Fermions at fillings 2/7, 1/2 and 3/4 of the lowest Landau level, with V₁ = 1, V₃ = 0.5, V₅ = 1 and V₇ = 0.1

Spin-polarized fermions on the infinite plane are confined to the lowest Landau level, with ν particles per flux quantum. A pair with relative angular momentum m costs Vₘ, with V₁ = 1, V₃ = 0.5, V₅ = 1 and V₇ = 0.1, and all others zero. We bound e, the least energy per particle, in this projected model.

Bounds are rounded outwards: lower ones down, and upper ones (the trial states' energies) up. Gaps and percentages come from the printed numbers.

The guiding centres Rⱼ have a structure factor s = ⟨|Σⱼ exp(ik·Rⱼ)|²⟩/N ≥ 0, averaged over angles and without the mean density's peak. Write x = k² and [f] = ∫s f exp(−x/2) dx. A particle has on average aₘ = 2ν − 2(−1)ᵐ + [Lₘ] ≥ 0 partners of relative angular momentum m, with Laguerre's Lₘ(x). The statistics make aₘ = 0 for even m. Pairs of holes can't be negative in number either, so aₘ ≥ 8 − 4/ν for odd m. With U = L₁ + 0.5L₃ + L₅ + 0.1L₇ = 13/5 − (41/5)x + (34/5)x² − (7/3)x³ + (17/48)x⁴ − (31/1200)x⁵ + (7/7200)x⁶ − (1/50400)x⁷, e = ½ΣVₘaₘ = 2.6ν + 2.6 + [U]/2. Since s ≥ 0, any W ≤ U has [W] ≤ [U]. A certificate is a W whose moment the constraints bound from below. Interval arithmetic proves each inequality for all x > 0.

Those are the pair constraints. For three-fermion operators O, ⟨O†O + OO†⟩ ≥ 0 gives matrix conditions on the same unknowns. T2 is for a pair with odd m and a hole with angular momentum j about it, up to some m + j. Its diagonal is aₘ/4 + [ψ] ≥ 1, where ψ = 2(i!/(i + l)!) xˡ Lᵢ⁽ˡ⁾(x)² exp(−x/2), i = min(m, j) and l = |m − j|. T1 is for three particles, up to some total angular momentum, and starts with 3a₁ + a₃ ≥ 16 − 16/(3ν).

ν = 2/7.
W = −1.388L₀ + 0.058L₁ − 0.732L₂ − 0.364L₄ + 0.753L₅ − 0.168L₆ + 0.005L₇ − 0.037L₈ + 0.008L₁₀ + 0.004L₁₁ = −1.861 + 0.242x + 1.743x²/2 − 2.437x³/6 + 1.466x⁴/24 − 1.642x⁵/120 + 2.359x⁶/720 − 1.989x⁷/5040 + 0.983x⁸/40320 − 0.3x⁹/362880 + 0.052x¹⁰/3628800 − 0.004x¹¹/39916800 ≤ U

x | 0.5 | 1 | 1.6 | 4.8 | 7 | 11.5 | 15
U | −0.070 | −0.804 | −0.603 | −5.228 | −7.719 | −21.69 | −469
W | −1.569 | −1.103 | −0.604 | −5.233 | −8.601 | −21.81 | −482

So [W] = −7.002 + 3.722ν + 0.058a₁ + 0.753a₅ + 0.005a₇ + 0.004a₁₁, and e ≥ 117/35 − 4157/1400 = 523/1400.

ν = 1/2. Use T2 for m = 5 and j = 1, with ψ = (1/60)x⁴(5 − x)² exp(−x/2). The optimum with pair constraints alone violates it, with a₅/4 + [ψ] = 0.375.
W = −2.465L₀ − 1.301L₂ − 0.785L₄ + 0.29175L₅ − 0.391L₆ − 0.01L₈ + 0.001L₁₁ + 1.167ψ = −4.65925 + 6.69825x − 9.1835x²/2 + (135/16)x³/6 − 5.56125x⁴/24 + 2.15225x⁵/120 − 0.209x⁶/720 − 0.25x⁷/5040 + 0.155x⁸/40320 − 0.055x⁹/362880 + 0.011x¹⁰/3628800 − 0.001x¹¹/39916800 + 1.167ψ ≤ U

x | 0.5 | 1 | 1.5 | 2 | 4 | 6.4 | 10 | 16.1
U | −0.070 | −0.804 | −0.667 | −0.367 | −2.863 | −8.127 | −0.590 | −884
W | −2.277 | −1.172 | −0.668 | −0.507 | −3.401 | −8.143 | −7.127 | −885

So [W] = −9.3225 + 9.3185ν + 0.001a₁₁ + 1.167(a₅/4 + [ψ] − 1), and e ≥ 3.9 − 2.331625 = 1.568375.

ν = 3/4.
W = −1.61L₀ − 0.74L₂ + 0.02L₃ − 0.33L₄ + 0.83L₅ − 0.09L₆ + 0.1L₇ = −1.82 − 1.57x + 6.39x²/2 − 8.7x³/6 + 5.97x⁴/24 − 2.39x⁵/120 + 0.61x⁶/720 − 0.1x⁷/5040 ≤ U

x | 0.5 | 1 | 1.9 | 4 | 6.6 | 10 | 15.5
U | −0.070 | −0.804 | −0.416 | −2.863 | −8.099 | −0.590 | −632
W | −1.973 | −1.415 | −0.428 | −3.350 | −8.101 | −3.377 | −635

So [W] = −653/300 + 0.02(a₃ − 8/3) + 0.83(a₅ − 8/3) + 0.1(a₇ − 8/3), and e ≥ 4.55 − 653/600 = 2077/600.

Upper bounds come from Hartree–Fock states. Uniform occupation gives 2νΣVₘ, and each density wave adds its direct energy less its exchange. Laughlin's 1/p state has aₘ = 0 for m < p, so its energy is at most the largest that the constraints then allow. Three crystals that converged poorly are left out.

State | ν = 2/7 | ν = 1/2 | ν = 3/4
uniform occupation | 1.486 | 2.60 | 3.900
stripes | 0.916 (period 6.1) | 2.20 (period 6.5) | 3.712 (period 6)
triangular crystal of 2-particle bubbles | 0.895 | – | 3.697 (of holes)
triangular crystal of 3-particle bubbles | 0.983 | 2.20 | 3.769 (of holes)
triangular crystal of 4-particle bubbles | 1.309 | 2.23 | –
Laughlin fluid | 2.240 (1/3 with quasiholes) | – | –
triangular Wigner crystal | – | 2.31 | 3.779 (of holes)
domains of Laughlin's 1/3 and 2/3 | – | 3.19 | –

Optimized lower bounds follow, first from the pair constraints up to a given m, and last with one group of them left out.

Constraints | ν = 2/7 | ν = 1/2 | ν = 3/4 | Time
m ≤ 7 | 0.159 | 1.14 | 3.466 | 0.04 s
m ≤ 11 | 0.376 | 1.37 | 3.539 | 0.05 s
m ≤ 15 | 0.391 | 1.37 | 3.545 | 0.08 s
m ≤ 19 | 0.402 | 1.37 | 3.548 | 0.1 s
pairs and T1 to 15 | 0.402 | 1.71 | 3.548 | 0.2 s
pairs and T2 to 4 | 0.402 | 1.37 | 3.548 | 0.2 s
pairs and T2 to 10 | 0.426 | 1.74 | 3.556 | 0.6 s
pairs and T1 to 15 and T2 to 16 | 0.471 | 1.78 | 3.570 | 1.5 s
m ≤ 19 without aₘ ≥ 0 | −0.619 | 1.12 | 3.548 | –
m ≤ 19 without hole pairs | – | – | 3.163 | –

With gaps relative to the best trial energy:
At ν = 2/7, 0.471 ≤ e ≤ 0.895 (47%); T1 and T2 close 14% of the gap that pairs leave.
At ν = 1/2, 1.78 ≤ e ≤ 2.20 (19%); T1 and T2 close 49% of the gap that pairs leave.
At ν = 3/4, 3.570 ≤ e ≤ 3.697 (3.4%); T1 and T2 close 15% of the gap that pairs leave.

The first amplitudes at the relaxations' optima are uncertified, and 0 means under 0.0005.

m | 1 | 3 | 5 | 7
ν = 2/7: aₘ with pair constraints | 0 | 1.61 | 0 | 0
with T1 and T2 | 0 | 1.67 | 0 | 1.09
in the best trial state | 1.01 | 0.14 | 0.59 | 1.19
ν = 1/2: aₘ with pair constraints | 0.79 | 3.70 | 0 | 1.20
with T1 and T2 | 1.46 | 2.01 | 0.84 | 2.59
in the best trial state | 1.70 | 1.55 | 1.69 | 2.19
ν = 3/4: aₘ with pair constraints | 2.67 | 3.00 | 2.67 | 2.67
with T1 and T2 | 2.67 | 3.01 | 2.67 | 3.03
in the best trial state | 3.00 | 2.68 | 2.76 | 2.92